Enclosing the natural occupation numbers of phenyl isocyanate

Phenyl isocyanate, C₇H₅NO, has the SMILES O=C=Nc1ccccc1, whose order numbers its heavy atoms. It is held planar, with these (y, z) in Å: O1 (−0.43, 4.27), C2 (−0.01, 3.17), N3 (0.56, 2.10), C4 (0.27, 0.73), C5 (−1.05, 0.25), C6 (−1.28, −1.12), C7 (−0.21, −2.03), C8 (1.10, −1.54), C9 (1.34, −0.17). Hydrogens lie on the outer bisectors, with C–H = 1.09 Å. Ĥ is the Coulomb Hamiltonian of 8 of its 10 valence π electrons (54 electrons in all are frozen) in 8 orbitals: π₂² π₃² π₄² π₅² of Hartree–Fock (RHF) in 6-31G, and the 4 virtual π combinations closest to the STO-3G space. Its rounded integrals define a finite-basis problem, not the continuum one. Energies are in mEh, with totals counted from E(RHF) = −397.129 Eh. The Fock levels are π₂ −543 (24% on C4), π₃ −461 (32% on N3), π₄ −356 (28% on C5), π₅ −327 (27% on C7), π₆ 178, π₇ 216 (28% on C6), π₈ 304 (35% on C2) and π₉ 449 (19% on C4). Percentages are uncertified weights of orbitals on atoms and, below, of vectors in excitations i → a of the RHF determinant (only the largest are listed).

ψ is the lowest of 1764 ¹A′ states (in Cs), and n₁ ≥ … ≥ n₈ are the eigenvalues of its spin-summed one-electron density matrix. Given sharp floors L under its energy and β under the next level, bound them from the energies E and occupations of trial states φ: configuration interaction truncated by excitation rank. Bounds are rounded outwards. Widths are taken from the printed bounds; other table entries, intermediate steps and diagnostics use unrounded values.

As an exception, sums of occupations come from their rounded bounds. The margin (±) from Weyl's inequality is rounded up.

The second ¹A′ level (35% π₄ → π₆), rounded down, is β = 143. A verified Cholesky factorization of Ĥ − β plus a rank-one term proves that only ψ lies below it (this step needs the whole matrix, and is not timed below). A converged Temple bound gives L ≈ −85.5272. By Eckart, the angle between φ and ψ has sin²θ ≤ (E − L)/(β − L). Half of any orbital's occupation is a probability, sin²α, and no measurement separates two states by more than their angle, so α moves by at most θ. By min–max this holds for each n_k.

CISD lies 6.6010 above L, so θ ≤ arcsin √(6.6010/228.527) ≈ 0.1708. Its n₅ = 0.0676 has α = 0.1850, so ψ's lies between 2 sin²(0.1850 − θ) and 2 sin²(0.1850 + θ), in [0.0004, 0.2427]. Its n₄ = 1.9319 has α = 1.3853, so ψ's lies between 2 sin²(1.3853 − θ) and 2 sin²(1.3853 + θ), in [1.756, 2]. Weyl's inequality with the trace distance gives only n₅ = 0.0676 ± 0.340, which does not even prove it positive. The last column divides by the uncertified true n₅ = 0.0862.
φ | dimension | ms to find φ | E − L | θ ≤ | true θ (uncertified) | n₄ of φ | of ψ | n₅ of φ | of ψ | width/n₅
RHF | 1 | <0.1 | 85.5 | 0.659 | 0.34 | 2 | [1.251, 2] | 0 | [0, 0.749] | 8.7
CISD | 153 | 2 | 6.60 | 0.171 | 0.076 | 1.9319 | [1.756, 2] | 0.0676 | [0.0004, 0.2427] | 2.8
CISDT | 569 | 16 | 5.54 | 0.157 | 0.067 | 1.9286 | [1.769, 1.998] | 0.0710 | [0.002, 0.230] | 2.6
CISDTQ | 1195 | 190 | 0.157 | 0.0262 | 0.0084 | 1.9140 | [1.891, 1.934] | 0.0855 | [0.065, 0.108] | 0.50
CISDTQ5 | 1611 | 420 | 0.119 | 0.0228 | 0.0072 | 1.9138 | [1.894, 1.932] | 0.0857 | [0.068, 0.106] | 0.44
CISDTQ56 | 1747 | 530 | 0.000754 | 0.00182 | 0.00047 | 1.9134 | [1.9118, 1.9149] | 0.0862 | [0.0847, 0.0877] | 0.035

With CISDTQ56's θ ≤ 0.00182:
occupation | φ's natural orbital | in φ | α | in ψ
n₁ | 68% π₂ | 1.9731 | 1.4545 | [1.9722, 1.9740]
n₂ | 66% π₃ | 1.9614 | 1.4314 | [1.9603, 1.9624]
n₃ | 100% π₄ | 1.9170 | 1.3656 | [1.9155, 1.9185]
n₄ | 93% π₅ | 1.9134 | 1.3611 | [1.9118, 1.9149]
n₅ | 84% π₆ | 0.0862 | 0.2091 | [0.0847, 0.0877]
n₆ | 99% π₇ | 0.0840 | 0.2064 | [0.0825, 0.0855]
n₇ | 53% π₉ | 0.0361 | 0.1347 | [0.0351, 0.0371]
n₈ | 47% π₉ | 0.0289 | 0.1205 | [0.0280, 0.0298]

The weak occupations, from n₅ on, add up to [0.2303, 0.2401], while 8 less the others gives [0.230, 0.241]. Between 0.02 and 1.98, a common rule for choosing active orbitals, lie n₁ to n₈, and provably no others. Lowering L by 0.1 would widen n₅ to [0.069, 0.105], by 1 to [0.040, 0.148] and by 10 to [0, 0.326].